Particular solutions in a notched hexagon

The vertices are A(0, 0), B(3, 0), C(3, 3), D(1, 3), E(2, 2) and F(0, 1), anticlockwise. Enclose the lowest eigenvalues of the continuum −∇² with hard walls.

Bounds are rounded outwards (lower ones down, upper ones up), and the relative error ε is rounded up.

In polar coordinates about a corner, with θ = 0 on the next side and continuous across the polygon, write [ν] = J_ν(2.09r) sin νθ. If ν is a multiple of 180°/angle, this vanishes on both adjacent sides. The sum u of the terms below solves −∇²u = 2.09²u exactly, and is fitted to be small on the walls. Every fit starts from an accurate finite-element estimate of the level.

corner | angle | terms | r, θ at (2, 1) | value there
A | 90° | 0.33[2] − 1.1[4] | 2.236, 26.6° | −0.3452
B | 90° | 1.1[2] + 1.12[4] | 1.414, 45.0° | 0.5337
C | 90° | −0.93[2] − 0.3[4] | 2.236, 63.4° | −0.0132
D | 45° | 0.77[4] | 2.236, −18.4° | −0.2711
E | 288.43° | 0.65[0.624] + 1.05[1.248] + 0.79[1.872] − 0.03[2.496] − 0.72[3.120] + 0.02[3.744] + 0.74[4.368] | 1.000, 63.4° | 1.0724
F | 116.57° | 0.32[1.544] + 0.02[3.088] | 2.000, 90.0° | 0.0205

side | u at its midpoint, corner by corner | proved bound on its size along the side
AB | 0.268 − 0.143 − 0.235 + 0.092 = −0.018 | 0.027
BC | −0.243 + 0.165 + 0.119 − 0.046 = −0.005 | 0.023
CD | −0.0569 + 0.0646 − 0.0556 + 0.0519 = 0.0040 | 0.0083
DE | 0.2397 + 0.0688 − 0.3169 + 0.0006 = −0.0078 | 0.016
EF | 0.319 − 0.272 − 0.037 = 0.010 | 0.021
FA | −0.3136 + 0.0789 + 0.3008 − 0.0527 = 0.0134 | 0.018

On the disc of radius 0.85 about (2, 1), the angular mean of u is 0.997 J₀(2.09r), whose square integrates to 0.997²π×0.85²(J₀² + J₁²), with J₀ = 0.354 and J₁ = 0.581 at the rim. So ‖u‖ ≥ 1.02. Then ε = (wall maximum)√area/‖u‖ ≤ 0.027√6.5/1.02 ≤ 0.068, and Moler–Payne puts a level between 2.09²/(1 ± ε), in [4.08, 4.69]. It is λ₁, since finite elements prove λ₂ ≥ 7.85. Longer sums, with the wavenumber refitted, give:

terms | relative error ε | lower | upper | time
24 | 0.0085 | 4.348 | 4.424 | 0.3 s
32 | 0.00080 | 4.3822 | 4.3893 | 0.4 s
40 | 0.00017 | 4.3849 | 4.3865 | 0.5 s
48 | 6.3×10⁻⁵ | 4.38544 | 4.38601 | 0.6 s

With one corner left out and all 40 terms placed at the others, ε is 0.69 without E (ν = 0.624), 0.0050 without F (ν = 1.544), 0.00020 without D (ν = 4), 0.00019 without B (ν = 2), 0.00019 without C (ν = 2) and 0.00015 without A (ν = 2).

Higher levels are enclosed in the same way, and numbered by finite-element bounds on their neighbours.

level | the one before ≤ | the next ≥ | ε, 48 terms | enclosure
2 | 4.39 | 10.1 | 0.00014 | 7.9568 to 7.9591
3 | 7.96 | 13.5 | 0.00017 | 10.3625 to 10.3661
4 | 10.4 | 13.7 | 0.00013 | not identified